The best order of 6 unequal parallel dipoles in a linear harmonic trap

6 classical particles move on the x axis: 3 of kind A (moment q = 1, trap energy 0.5x²) and 3 of kind B (moment q = 3, trap energy 1.5x²). A pair at distance r adds qq′/r³. Find the order in the ground state, and enclose its energy E₀.

Bounds, including the cost of other orders, are rounded outwards (lower ones down, upper ones up), and the closest rival's energy down and its slack up. Percentages come from the printed bounds.

Clusters first. Write each trap energy as kx²/2. The k total 12, so Lagrange's identity bounds the trap energy below by Σ_pairs kk′r²/24, and each pair can be minimized alone.
pair | number | energy | best r | minimum
AA | 3 | (1/24)r² + 1/r³ | 2.048 | 0.2912
AB | 9 | (1/8)r² + 3/r³ | 2.048 | 0.8735
BB | 3 | (3/8)r² + 9/r³ | 2.048 | 2.6206
So E₀ ≥ 16.59. The sum of a triple's three such pair energies has the minimum (certified as below) AAA 1.153 (×1), ABA 2.393 (×9), ABB 5.313 (×9), BBB 10.381 (×1). Each pair lies in 4 triples, and dividing the total by 4 gives E₀ ≥ 20.22. The 15 clusters of 4, divided by 6, give 23.72. The 6 clusters of 5, divided by 4, give 27.20.

In a fixed order each pair energy is convex in x′ − x, so it lies above its tangent at trial positions, a constant force 3qq′/r⁴. The particles then decouple. With G the net force on one from the others, minimizing kx²/2 − Gx gives E ≥ E_trial − Σ (kx − G)²/(2k) for that whole order. Take AABBBA at −3.27, −2.26, −1.09, 0.27, 1.66, 3. For each later particle, a row gives the distance, the pair energy and the force on that particle.
A₁ | 1.01, 0.9706, 2.8829 | 2.18, 0.2896, 0.3985 | 3.54, 0.0676, 0.0573 | 4.93, 0.025, 0.0152 | 6.27, 0.0041, 0.0019
A₂ | 1.17, 1.8731, 4.8029 | 2.53, 0.1853, 0.2197 | 3.92, 0.0498, 0.0381 | 5.26, 0.0069, 0.0039
B₃ | 1.36, 3.5779, 7.8924 | 2.75, 0.4328, 0.4721 | 4.09, 0.0438, 0.0322
B₄ | 1.39, 3.3512, 7.2328 | 2.73, 0.1474, 0.162
B₅ | 1.34, 1.2468, 2.7914
particle | G | kx | slack
A₁ | −3.3558 | −3.27 | 0.0037
A₂ | −2.1817 | −2.26 | 0.0031
B₃ | −3.1953 | −3.27 | 0.00093
B₄ | 0.7746 | 0.81 | 0.00021
B₅ | 4.9668 | 4.98 | 2.9×10⁻⁵
A₆ | 2.9914 | 3 | 3.7×10⁻⁵
The rows' pair energies sum to 1.3569 + 2.1151 + 4.0545 + 3.4986 + 1.2468, and the trap adds 18.4252. The minimum for AABBBA is therefore in [30.6890, 30.6971].

trial for AABBBA | lower | upper | gap/E₀
equal spacing 1.3 from −3.55, matched to the equilibrium | 25.4 | 31.4 | 20%
equilibrium rounded to 0.1 | 30.15 | 30.75 | 2.0%
equilibrium rounded to 0.01 | 30.6890 | 30.6971 | 0.026%
equilibrium rounded to 0.001 | 30.696560 | 30.696623 | 0.00021%
Measured from the final upper bound, the cluster bounds leave 46%, 34%, 23% and 11%.

The closest rival, ABABBA, taken at −3.11, −1.79, −0.72, 0.34, 1.71, 3.05, has the unbalanced forces −0.029, −0.04, 0.276, −0.347, 0.198, −0.058, so it can't go below its energy less its slack, 31.854 − 0.068 = 31.786. Certifying all 10 orders (up to reflection) at their equilibria, in interval arithmetic, took 0.02 s.
rank | order | spacings | E, at least
1 | AABBBA | 1.02, 1.17, 1.36, 1.39, 1.34 | 30.696619
2 | ABABBA | 1.32, 1.07, 1.05, 1.38, 1.33 | 31.85
3 | AAABBB | 0.99, 0.88, 1.09, 1.34, 1.44 | 32.60
4 | AABBAB | 1.01, 1.16, 1.34, 1.07, 1.12 | 32.63
5 | AABABB | 1.01, 1.16, 1.05, 1.04, 1.43 | 33.10
6 | ABABAB | 1.32, 1.07, 1.04, 1.06, 1.11 | 33.84
7 | ABBAAB | 1.33, 1.37, 1.03, 0.81, 1.09 | 34.19
8 | ABAABB | 1.31, 1.05, 0.79, 1.02, 1.42 | 34.68
9 | BAABAB | 1.08, 0.80, 1.02, 1.06, 1.10 | 36.24
10 | BAAABB | 1.07, 0.79, 0.78, 1.01, 1.41 | 37.20
The first equilibrium's energy is at most 30.696620. So 30.696619 ≤ E₀ ≤ 30.696620, and the ground state is AABBBA. Any inequivalent order costs at least 1.1 more, about 3.6% of E₀.